CH⁶⁺ at a bond length of 5, lowest δ state: a lower bound from the local energy, built term by term

An electron moves around two fixed nuclei on the z axis: A, of charge 6, at z = −2.5, and B, of charge 1, at z = 2.5. Its distances are a from A and b from B. E is the lowest level with angular momentum 2 about the z axis. In atomic units, without the constant Coulomb energy between A and B,
  H = −∇²/2 + V, with V = −6/a − 1/b.
A large variational calculation gives E ≈ −2.19299 (computed), and the continuum for this symmetry starts at 0. The task is to prove a lower bound without a basis set.

The configurations are |a − b| ≤ 5 ≤ a + b. Let c = (a² + b² − 25)/(2ab), the cosine of the angle between the directions to A and B. The lowest state is unique and has no nodes beyond those that its symmetry forces, so it is χ times a function of a and b, where χ = (x + iy)². As ∇²χ = 0, ∇²(χf) = χΔf, where Δf = ∇²f + 2∇χ·∇f/χ. Then
  |∇a|² = 1, |∇b|² = 1, ∇a·∇b = c, Δa = 6/a, Δb = 6/b.

The local energy of φ = χ exp(−S) is
  W = Hφ/φ = V + ΔS/2 − |∇S|²/2.
For any state ψ of this form, integration by parts gives ⟨ψ|H − W|ψ⟩ = ∫|∇ψ − ψ∇φ/φ|²/2 ≥ 0, so E ≥ inf W (Barta's inequality). Here S must be finite inside the region. It may have cusps, but no kink across a surface, which would add a delta function to W. W is concave in the coefficients of S, so optimizing them is a convex problem with one constraint for each configuration, and only a few constraints are active. Adding a multiple of f to S changes W at the rate Δf/2 − ∇S·∇f. It can raise the best bound by at most its coefficient times the sum of these rates, weighted by the active constraints' Lagrange multipliers. Limits are for ε → 0⁺. Where W diverges, the constraint is that its leading coefficient is not negative, and the rates are those of that coefficient. The rates use the printed coefficients. Multipliers and optimized values are only computed. The multipliers add up to 1, apart from those where W diverges, and negligible ones are left out. “Proved” means that W ≥ the bound, with its denominators cleared, was verified rigorously for all configurations by Bernstein subdivision. Proved bounds are rounded down, and the gaps and their percentages come from the bounds and E as printed.

Start with S = αa + βb, for which
  W = 3(α − 2)/a + (3β − 1)/b − α²/2 − β²/2 − αβc.
With β = 0.334 and α = 2, E ≥ −2.73 is proved, which leaves a gap of 0.54 to the computed E.
At the optimum, the active constraints are:
  (1) a = 2, b = 7 (on the axis, on the side of A): W = −α²/2 − αβ − β²/2 + 3α/2 + 3β/7 − 22/7, multiplier 1
  (2) a = 5 + ε, b = ε (at B): εW → 3β − 1, multiplier 0.63
  (3) a = ε, b = 5 + ε (at A): εW → 3α − 6, multiplier 0.28
Constraint (1) lies on a = b − 5, where
  W = (3β − 1)/b − (α + β)²/2 + 3(α − 2)/(b − 5).

Each new term comes from a scan of simple ones, with constants sized from the variational wave function. Every candidate in turn is added, with all the coefficients roughly optimized, and one is picked by how much of the gap it closes, with a penalty for a long Δf. The other candidates shown are sampled afterwards, favouring those that gain, but leaving out any that beat it or nearly tie. Pairs of the candidates shown are tried too, though some may be skipped. A pair is kept only if it looks clearly better than those tried that include the term picked and have no tiny coefficient. The search also tries dropping a term that it added earlier, or changing any constant in it. These tries are reported only when they are adopted.

Round 1. About 25 candidates are tried for a term γf, including these:
  f = ab/(2 + a + b), Δf = 6a/(b(2 + a + b)) + 6b/(a(2 + a + b)) + 2c/(2 + a + b) − 2a(4 + c)/(2 + a + b)² − 2b(4 + c)/(2 + a + b)² + 4ab(1 + c)/(2 + a + b)³.
  f = ln(10 + b²), Δf = 14/(10 + b²) − 4b²/(10 + b²)².
  f = ln(8 − a + b), Δf = −6/(a(8 − a + b)) + 6/(b(8 − a + b)) + 2(c − 1)/(8 − a + b)².
  f = (a − b)²/(50 + (a − b)²), Δf = 100(1250 − 425a² + 850ab − 425b² − 3a⁴ + 12a³b − 18a²b² + 12ab³ − 3b⁴)/(ab(50 + a² − 2ab + b²)³).
  f = ln(100 + b²), Δf = 14/(100 + b²) − 4b²/(100 + b²)².
With all the coefficients optimized again:
  f | rates at (1), (2), (3) | weighted sum | best γ | bound
  ab/(2 + a + b) | −0.58, 2.1, 2.1 | 1.3 | 0.63 | −2.234
  ln(10 + b²) | −0.46, 0, 0 | −0.46 | no gain (meaning under about 1% of what is left to gain)
  ln(8 − a + b) | −0.082, 1, −0.23 | 0.48 | 1.2 | −2.198
  (a − b)²/(50 + (a − b)²) | −0.095, −0.27, −0.27 | −0.34 | −1.7 | −2.212
  ln(100 + b²) | −0.18, 0, 0 | −0.18 | no gain
Keep ln(8 − a + b), so that S = αa + βb + γ ln(8 − a + b).
With γ = 1.24, β = −0.073 and α = 2.105, E ≥ −2.1986 is proved, which leaves a gap of 0.0056.
At the optimum, the active constraints are:
  (1) a = 1.49, b = 5.21 (on the side of A): multiplier 0.992
  (2) a = 5.98, b = 1 (on the side of B): multiplier 0.008

Round 2. About 20 candidates are tried for a term δf, including these:
  f = ln(10 + b²).
  f = ab/(a + b), Δf = −2(25ab − 3a⁴ − 3a³b − 3ab³ − 3b⁴)/(ab(a + b)³).
  f = ab/(2 + a + b).
  f = 1/(a² + b²), Δf = −4(50 + 3a² + 3b²)/(a² + b²)³.
With all the coefficients optimized again:
  f | rates at (1), (2) | weighted sum | best δ | bound
  ln(10 + b²) | −0.018, 0.26 | −0.016 | −0.21 | −2.1960
  ab/(a + b) | −0.081, 0.63 | −0.075 | −0.024 | −2.1969
  ab/(2 + a + b) | −0.050, 0.50 | −0.046 | −0.039 | −2.1970
  1/(a² + b²) | 0.0032, 0.014 | 0.0033 | 0.46 | −2.1971
Keep ln(10 + b²), so that S = αa + βb + γ ln(8 − a + b) + δ ln(10 + b²).
With δ = −0.21, γ = 1.26, β = −0.0161 and α = 2.106, E ≥ −2.1962 is proved, which leaves a gap of 0.0032.
At the optimum, the active constraints are:
  (1) a = 1.52, b = 4.9 (on the side of A): multiplier 0.796
  (2) a = 1.4, b = 6.4 (on the axis, on the side of A): multiplier 0.2
  (3) a = 6.4, b = 1.4 (on the axis, on the side of B): multiplier 0.004
Constraint (3) lies on a = 5 + b, where
  W = (3β + γ − 1)/b + 7δ/(10 + b²) − 2δb²/(10 + b²)² + (3α − γ − 6)/(5 + b) − (α + β + 2δb/(10 + b²))²/2.

Round 3. About 15 candidates are tried for a term ηf, including these:
  f = ln(10 + a²), Δf = 14/(10 + a²) − 4a²/(10 + a²)².
  f = ab, Δf = 6a/b + 6b/a + 2c. It makes ε²W → −2η² at a = 1/ε + 5, b = 1/ε, so η = 0.
  f = ab/(2 + a + b).
  f = 1/(a² + b²).
  f = (a − b)²/(5 + (a − b)²), Δf = 10(125 − 110a² + 220ab − 110b² − 3a⁴ + 12a³b − 18a²b² + 12ab³ − 3b⁴)/(ab(5 + a² − 2ab + b²)³).
With all the coefficients optimized again:
  f | rates at (1), (2), (3) | weighted sum | best η | bound
  ln(10 + a²) | 0.045, 0.081, −0.41 | 0.050 | 0.035 | −2.1944
  ab/(2 + a + b) | −0.042, −0.041, −0.043 | −0.042 | −0.045 | −2.1950
  1/(a² + b²) | −0.0024, 0.013, 0.013 | 0.00074 | 0.20 | −2.1959
  (a − b)²/(5 + (a − b)²) | −0.0069, −0.093, −0.093 | −0.024 | −0.013 | −2.1958
Keep ln(10 + a²), so that S = αa + βb + γ ln(8 − a + b) + δ ln(10 + b²) + η ln(10 + a²).
With η = 0.035, δ = −0.22, γ = 1.3, β = −0.0167 and α = 2.1005, E ≥ −2.19446 is proved, which leaves a gap of 0.0015.
At the optimum, the active constraints are:
  (1) a = 1.68, b = 4.89 (on the side of A): multiplier 0.81
  (2) a = 2, b = 7 (on the axis, on the side of A): multiplier 0.13
  (3) a = 0.46, b = 5.46 (on the axis, on the side of A): multiplier 0.06

Round 4. Try other constants in the term ln(10 + b²), written as ln(k + b²):
  k = 2: −2.19452
  k = 5: −2.19411
Keep k = 5, so that S = αa + βb + γ ln(8 − a + b) + δ ln(5 + b²) + η ln(10 + a²).
With η = 0.038, δ = −0.14, γ = 1.33, β = −0.0356 and α = 2.1025, E ≥ −2.19415 is proved, which leaves a gap of 0.0012.
At the optimum, the active constraints are:
  (1) a = 1.69, b = 5.6 (on the side of A): multiplier 0.7
  (2) a = 1.65, b = 4.24 (on the side of A): multiplier 0.28
  (3) a = 0.23, b = 5.23 (on the axis, on the side of A): multiplier 0.02

Round 5. About 8 candidates are tried for a term ζf, including these:
  f = 1/(a² + b²).
  f = ab. It makes ε²W → −2ζ² at a = 1/ε + 5, b = 1/ε, so ζ = 0.
  f = ln(1 + a²), Δf = 14/(1 + a²) − 4a²/(1 + a²)².
  f = (a − b)²/(50 + (a − b)²).
  f = a/(2 + b), Δf = 6/(a(2 + b)) − 6a/(b(2 + b)²) − 2c/(2 + b)² + 2a/(2 + b)³.
  f = ln(3 + a²), Δf = 14/(3 + a²) − 4a²/(3 + a²)².
With all the coefficients optimized again:
  f | rates at (1), (2), (3) | weighted sum | best ζ | bound
  1/(a² + b²) | 0.00784, −0.0214, 0.0166 | −0.00017 | no gain
  ln(1 + a²) | −0.34, −0.26, 5.7 | −0.20 | −0.0081 | −2.19364
  (a − b)²/(50 + (a − b)²) | −0.0203, 0.137, −1.11 | 0.0020 | 0.038 | −2.19407
  a/(2 + b) | −0.0226, −0.0647, 1.51 | −0.0037 | −0.060 | −2.19389
  ln(3 + a²) | −0.14, −0.082, 2.0 | −0.081 | −0.015 | −2.19352
Keep ln(3 + a²), so that S = αa + βb + γ ln(8 − a + b) + δ ln(5 + b²) + η ln(10 + a²) + ζ ln(3 + a²).
With ζ = −0.016, η = 0.062, δ = −0.134, γ = 1.34, β = −0.0387 and α = 2.10683, E ≥ −2.19355 is proved, which leaves a gap of 0.00056.
A further scan has too few forms of term left, so stop here.

In all, S = 2.10683a − 0.0387b + 1.34 ln(8 − a + b) − 0.134 ln(5 + b²) + 0.062 ln(10 + a²) − 0.016 ln(3 + a²)
gives E ≥ −2.19355. The gap is 0.10% of the first one, and 0.026% of the binding energy. Optimized, all the terms give −2.19352, and leaving out one that was added earlier would give:
  without ln(8 − a + b): −2.72
  without ln(5 + b²): −2.1962
  without ln(10 + a²): −2.1955